9 repelling beads joined by 16 springs into a wheel with 8 spokes

Classical beads a to i move in a plane. Each of the springs ab, ac, ai, bc, bd, be, bf, bg, bh, bi, cd, de, ef, fg, gh, hi has the energy r²/2, and each of the 36 pairs of beads adds −ln r, r being their distance. Springs can cross. Enclose the lowest energy E₀.

Bounds are rounded outwards (lower ones down, upper ones up), the best c down, and energies in other dimensions up. Gaps come from the printed bounds.

For any w > 0, −ln r ≥ m(w) − wr²/2 with m = (1 + ln w)/2, and equality at w = 1/r². Giving each pair a weight w leaves Σ m(w) plus a quadratic form in the positions, with the matrix Ω = L − L(w), where L is the springs' graph Laplacian and L(w) that of the weights. So Ω ⪰ 0 proves E₀ ≥ Σ m(w).

Equal weights. The degrees are 3, 8, 3, 3, 3, 3, 3, 3, 3, and det(λ − L) = λ(λ − 3)²(λ − 5)(λ − 9)(λ² − 6λ + 7)². Its lowest nonzero root, 1.58579, must cover the eigenvalue 9w of L(w), so w = 0.1761 (rounded down) and E₀ ≥ −13.27.

Paths. There are 16, 20 pairs at graph distances D = 1, 2. Try w = c/D². By Cauchy–Schwarz a pair's r² is at most D times the sum of r² along a shortest path, so it loads each spring there by c/D, shared equally among such paths. The loads, divided by c, are
ab bc bd be bf bg bh bi: 1 + 4/2 = 3
ac ai cd de ef fg gh hi: 1 + 1/2 = 1.5
Loads up to 1 keep Ω ⪰ 0, so c ≈ 0.3333. The unrounded c gives m ≈ −0.0493, −0.7425 and E₀ ≥ −15.64. Testing Ω directly allows c = 0.461, for −9.81.

Free weights. E is convex in the Gram matrix of the beads, so its minimum in 8 dimensions is easy to find, and its unrounded distances give the best w, here rounded down.
pairs | D | r | w | m
ab bc bd be bf bg bh bi | 1 | 1.685 | 0.352 | −0.0221
ac ai cd de ef fg gh hi | 1 | 1.289 | 0.601 | 0.2454
ad ah ce ci df eg fh gi | 2 | 2.382 | 0.176 | −0.3686
ae ag cf ch dg di eh fi | 2 | 3.113 | 0.103 | −0.6365
af cg dh ei | 2 | 3.369 | 0.088 | −0.7152
Ω has the diagonal 0.8, 5.184, 0.8, 0.8, 0.8, 0.8, 0.8, 0.8, 0.8, and exact elimination finds only the positive pivots 0.800, 4.66, 0.399, 0.271, 0.188, 0.111, 0.03, 0.01. So E₀ ≥ −9.116. Weights of 14 digits (<0.01 s) give −9.091712, and with the best of 150 descents in 2D,
−9.091712 ≤ E₀ ≤ −9.091711.

Relative to the spring energy, which the virial theorem fixes at 18, the gap is 23% with equal weights, 36% with paths, 4.0% with the best c and under 0.0001% with free weights. The relaxed optimum spans 2 dimensions (numerically), with Σx² = 11.4, 11.4 along its principal axes. In 1D the best found is −0.538.